Local energies of the ANNNI chain

Each site n ∈ ℤ has a spin ½, with Pauli matrices Xₙ, Yₙ, Zₙ, and

H = Σₙ [−ZₙZₙ₊₁ + ZₙZₙ₊₂ − 0.5 Xₙ].

Bound the ground-state energy per site, e, by Barta's inequality with Jastrow functions.

Bounds are rounded outwards (lower ones down, upper ones and ⟨H⟩ up), but a fraction's decimal after ≈ is rounded to the nearest. Gaps come from the printed bounds.

No off-diagonal element in the z basis is positive. The ground state is then nonnegative, so for any ψ > 0, e is an average of the local energy Hψ/ψ per site over configurations, and at least its minimum.

For ψ = 1 the local energy is −0.5 on the repeated pattern ↑, 1.5 on ↑↓ and −1.5 on ↑↑↓↓, and a search of all patterns finds nothing lower than −1.5.

For ψ = Πₙ u^((1/2) ZₙZₙ₊₁) v^((1/2) ZₙZₙ₊₂), lowering Zₙ multiplies ψ by u^(−Zₙ₋₁ − Zₙ₊₁) v^(−Zₙ₋₂ − Zₙ₊₂) (with the values before the move).

pattern | local energy | at u = 9/7, v = 5/9
↑ | −0.5u⁻²v⁻² | −0.9800
↑↓ | 2 − 0.5u²v⁻² | −0.6780
↑↑↓ | −1/3 − (1/6)u²v² | −0.4184
↑↑↑↓ | −0.125(u⁻²v² + u²v²) − 0.25v⁻² | −0.8971
↑↑↓↓ | −1 − 0.5v² | −1.1543

Each piece of the local energy depends on at most five consecutive spins, so a configuration is a path through overlapping words, and the lowest is a cycle. The table shows a few, including the lowest from a search of them all, the pattern ↑↑↓↓, so e ≥ −187/162 ≈ −1.1543.

For ψ = Πₙ u^((1/2) ZₙZₙ₊₁) v^((1/2) ZₙZₙ₊₂) w^((1/2) ZₙZₙ₊₃) t^((1/2) ZₙZₙ₊₄), lowering Zₙ multiplies ψ by u^(−Zₙ₋₁ − Zₙ₊₁) v^(−Zₙ₋₂ − Zₙ₊₂) w^(−Zₙ₋₃ − Zₙ₊₃) t^(−Zₙ₋₄ − Zₙ₊₄).

pattern | local energy | at u = 4/3, v = 6/11, w = 14/15, t = 5/4
↑ | −0.5u⁻²v⁻²w⁻²t⁻² | −0.6945
↑↓ | 2 − 0.5u²v⁻²w²t⁻² | 0.3343
↑↑↓ | −(1/3)w⁻² − (1/6)u²v²w⁻²t² | −0.5408
↑↑↑↓ | −0.125(u⁻²v²w⁻²t⁻² + u²v²w²t⁻²) − 0.25v⁻²t⁻² | −0.5900
↑↑↓↓ | −1 − 0.5v²t⁻² | −1.09521
↑↓↑↓↓ | 0.6 − 0.1u²v⁻²w⁻²t² − 0.2u²t² | −1.0273
↑↑↑↑↓↓↓↓ | −0.5 − 0.25(u⁻²w²t² + t²) | −1.0820

With words of nine spins, the search finds no cycle below the pattern ↑↑↓↓, so e ≥ −1.0953.

A matrix-product state of bond dimension 32 gives e ≤ −1.0643. Each row below optimizes one factor for every product of z components of its type and of even degree. The factors printed above were simplified, so a row of the same type can do better. A gap is the distance to −1.0643 as a fraction of |e| ≈ 1.0643.

products | factors | e ≥ | gap | some lowest patterns | ⟨H⟩ in ψ | time
pairs, distance ≤ 1 | 1 | −1.5 | 41% | ↑↑↓↓ | −0.49999 | 0.01 s
pairs, distance ≤ 2 | 2 | −1.133 | 6.5% | ↑, ↑↓, ↑↑↓↓ | −0.962 | 0.01 s
pairs, distance ≤ 3 | 3 | −1.133 | 6.5% | ↑, ↑↓, ↑↑↓↓ | −0.894 | 0.01 s
pairs, distance ≤ 4 | 4 | −1.093 | 2.7% | ↑↑↓↓, ↑↓↑↓↓, ↑↑↑↑↓↓↓↓ | −1.018 | 0.02 s
pairs, distance ≤ 5 | 5 | −1.093 | 2.7% | ↑↑↓↓, ↑↓↑↓↓, ↑↑↑↑↑↑↓↓ | −1.008 | 0.03 s
pairs, distance ≤ 6 | 6 | −1.086 | 2.0% | ↑↑↓↓, ↑↑↑↑↑↑↓↓, ↑↑↑↑↓↓↓↓ | not computed | 0.08 s
degree ≤ 4, distance ≤ 5 | 15 | −1.079 | 1.4% | ↑↑↓↓, ↑↑↓↑↓, ↑↓↑↓↓ | −1.014 | 0.1 s
degree ≤ 4, distance ≤ 6 | 26 | −1.0699 | 0.53% | ↑, ↑↓, ↑↑↓↓ | not computed | 0.8 s

So local energies and that state give −1.0699 ≤ e ≤ −1.0643. The lower bound comes from the optimized factors of the row “degree ≤ 4, distance ≤ 6”, by a separate certificate that is not printed. For comparison, locally translation-invariant density matrices on six spins give e ≥ −1.079 (0.1 s), a gap of 0.0147, which is 2.6 times wider than the 0.0056 of local energies.